Two coupled potential curves

(a) A particle on the line with two internal states has H = −d²/dx² + [[V₁, C], [C, V₂]] (ħ²/2m = 1), with V₁ = 4x², V₂ = x² − 4x + 2 and C = 3. Enclose its lowest energy E₀.
(b) As in (a), with V₂ = x² − 6x + 2.

Bounds are rounded outwards (lower ones down, upper ones up). Gaps and percentages come from the rounded numbers as printed.

(a) Each channel obeys −d²/dx² ≥ W′ − W² with a W of its own. So with Uᵢ = Vᵢ + Wᵢ′ − Wᵢ², H ≥ E if U₁ > E and (U₁ − E)(U₂ − E) ≥ C² everywhere.

The uncoupled oscillators' W₁ = 2x and W₂ = x − 2 give the constants 2 and −1, so E₀ ≥ 1/2 − √((3/2)² + 9) = 1/2 − 3√5/2 > −2.855.

Take W₁ = W₂ = x/2 − 2/3, and E = −9/4. Then
  U₁ − E = 15x²/4 + 2x/3 + 83/36 = (15/4)(x + 4/45)² + 1229/540
  U₂ − E = 3x²/4 − 10x/3 + 155/36
  (U₁ − E)(U₂ − E) − C² = 45x⁴/16 − 12x³ + 1127x²/72 − 130x/27 + 1201/1296 = (45/16)(x² − 32x/15 + 1/3)² + (44/45)(x − 5/12)² + 4/9
so E₀ ≥ −9/4 = −2.25.

Take W₁ = 4x/3 − 1/2 and W₂ = 3x/4 − 5/4, and E = −39/20. Then
  U₁ − E = 20x²/9 + 4x/3 + 91/30 = (20/9)(x + 3/10)² + 17/6
  U₂ − E = 7x²/16 − 17x/8 + 251/80
  (U₁ − E)(U₂ − E) − C² = 35x⁴/36 − 149x³/36 + 7871x²/1440 − 181x/80 + 1241/2400 = (35/36)(x² − 149x/70 + 1/2)² + (179/2016)(x − 973/895)² + 454/2685
so E₀ ≥ −39/20 = −1.95.

Upper bound. Put exp(−a(x − bᵢ)²/2) in channel i, with overlap exp(−a(b₁ − b₂)²/4). For a = 4/5, b₁ = 3/5 and b₂ = 8/5, the channels' energies are 2/5 + 5/2 + 36/25 = 217/50 and 2/5 + 5/8 − 46/25 = −163/200, and their coupling is 3e^(−1/5). So E₀ ≤ 141/80 − √((1031/400)² + 9e^(−2/5)) < −1.797.

So −1.950 ≤ E₀ ≤ −1.797, a gap of 21% of the height above the lower adiabatic curve's minimum (0.723). Numerically (uncertified) E₀ ≈ −1.8251. On the same scale the lower bounds −2.855, −2.250 and −1.950 miss it by 142%, 59% and 17%, and the upper by 3.9%.

(b) The uncoupled oscillators' W₁ = 2x and W₂ = x − 3 give the constants 2 and −6, so E₀ ≥ −2 − √(4² + 9) = −7.

Take W₁ = W₂ = 3x/4 − 17/8, and E = −13/2. Then
  U₁ − E = 55x²/16 + 51x/16 + 175/64 = (55/16)(x + 51/110)² + 439/220
  U₂ − E = 7x²/16 − 45x/16 + 303/64
  (U₁ − E)(U₂ − E) − C² = 385x⁴/256 − 1059x³/128 + 4355x²/512 + 3789x/512 + 16161/4096 = (x − 31/10)²[(385/256)(x + 269/770)² + 3317/24640] + (1/4)(x − 29/20)² + 2899/8000
so E₀ ≥ −13/2 = −6.5.

For a = 1, b₁ = 5/2 and b₂ = 3, the channels' energies are 1/2 + 2 + 25 = 55/2 and 1/2 + 1/2 − 7 = −6, and their coupling is 3e^(−1/16). So E₀ ≤ 43/4 − √((67/4)² + 9e^(−1/8)) < −6.235.

So −6.500 ≤ E₀ ≤ −6.235, a gap of 27% of the height above the lower adiabatic curve's minimum (0.968). Numerically (uncertified) E₀ ≈ −6.2437. On the same scale the lower bounds −7.000 and −6.500 miss it by 78% and 26%, and the upper by 0.90%.